Frustrating spins 1 on a centred octahedron

All 7 sites have spin s = 1. H = Σ J Sᵢ·Sⱼ over 18 bonds:
J = 2 on 1–2, 1–4, 2–3, 2–5, 2–6, 3–4, 4–5, 4–6
J = 1 on 1–7, 3–7, 5–7, 6–7
J = x on 1–3, 1–5, 2–7, 3–6, 4–7, 5–6
As x rises from 0, bound the first point x* at which the ground state's total spin changes.

Bounds are rounded outwards (lower ones down, upper ones up), and the intercepts and slopes of the states' lines are rounded up. Percentages come from the printed bounds.

Write H = A + xB. For x ≤ 0, Lieb–Mattis applies to the sublattices {1,3,5,6} and {2,4,7}, of spins 4×1 = 4 and 3×1 = 3, so S = 1. Let E be the lowest energy with S = 1, and F that of the other 7 sectors. Certified diagonalization (<0.1 s) gives, at x = 0:
S | multiplets | energy ≥ | slope ⟨B⟩ ≤
0 | 36 | −20.001 | 2.001
1 | 91 | −25.001 | 6.001
2 | 105 | −22.237 | 5.619
3 | 84 | −17.934 | 5.031
4 | 49 | −11.520 | 5.130
The 3 sectors left out have energy ≥ −3.043.

Split B into solvable pieces, with S(…) summing spins:
  S(1,6)·S(3,5) ≥ −2×(2 + 1) = −6
  S₇·S(2,4) ≥ −1×(2 + 1) = −3
So B ≥ −6 − 3 = −9. By Weyl, F ≥ −22.237 − 9x while E's state at x = 0 gives E ≤ −24.999 + 6.001x, so x* ≥ 2.762/15.001 ≥ 0.184.

E and F are concave, so they lie above their chords and below their states' lines ⟨A⟩ + x⟨B⟩. The spin holds while one of E's lines is under F's chords, and has changed once one of F's lines is under E's chords. A coarse scan first finds the spin changed at x = 2, so start there.
x = 2: E ≥ −20.001 with line −8.666 − 5.666x, and F ≥ −21.001 (S = 0) with line −4.999 − 7.999x.
  −24.999 + 6.001x minus F's chord is −2.762 at 0 and 8.004 at 2, so x* ≥ 2×2.762/10.766 ≥ 0.51.
  −4.999 − 7.999x minus E's chord is 20.002 at 0 and −0.996 at 2, so x* ≤ 2×20.002/20.998 ≤ 1.91.
x = 1: E ≥ −19.001 with line −24.999 + 6.001x, and F ≥ −18.001 (S = 0) with line −19.999 + 2.001x.
  [0, 1] is safe: at worst, at 1, −18.998 < −18.001.
  −24.999 + 6.001x minus F's chord is −0.997 at 1 and 8.004 at 2, so x* ≥ 1 + 1×0.997/9.001 ≥ 1.11.
  −4.999 − 7.999x minus E's chord is 6.003 at 1 and −0.996 at 2, so x* ≤ 1 + 1×6.003/6.999 ≤ 1.86.
x = 1.5: E ≥ −17.243 with line −9.312 − 5.286x, and F ≥ −17.001 (S = 0) with line −4.999 − 7.999x.
  −24.999 + 6.001x minus F's chord is −0.997 at 1 and 1.0035 at 1.5, so x* ≥ 1 + 0.5×0.997/2.0005 ≥ 1.24.
  −4.999 − 7.999x minus E's chord is 0.2455 at 1.5 and −0.996 at 2, so x* ≤ 1.5 + 0.5×0.2455/1.2415 ≤ 1.60.
x = 1.4: E ≥ −16.78 with line −16.908 + 0.092x, and F ≥ −17.201 (S = 0) with line −19.999 + 2.001x.
  −19.999 + 2.001x minus E's chord is 1.003 at 1 and −0.4176 at 1.4, so x* ≤ 1 + 0.4×1.003/1.4206 ≤ 1.283.
x = 1.27: E ≥ −17.3801 with line −24.9999 + 6.0001x, and F ≥ −17.4601 (S = 0) with line −19.9999 + 2.0001x.
  −24.9999 + 6.0001x minus F's chord is −0.9988 at 1 and 0.080327 at 1.27, so x* ≥ 1 + 0.27×0.9988/1.079127 ≥ 1.2499.
  −19.9999 + 2.0001x minus E's chord is 1.0012 at 1 and −0.079673 at 1.27, so x* ≤ 1 + 0.27×1.0012/1.080873 ≤ 1.2501.

So 1.2499 ≤ x* ≤ 1.2501. The width is 0.016% of the lower end, and Weyl's bound reached 15% of that end. To first order in x, S = 0 would cross at (−20.001 + 25.001)/(6.001 − 2.001) ≈ 1.25. Classical spins start to cant near 1.25. Further diagonalization finds a ground state with S = 0 at x = 1.26; S = 1 at x = 1.5; S = 0 at x = 2 and 3; S = 0 or 1 (tied to rounding) at x = 5; S = 1 at x = 10.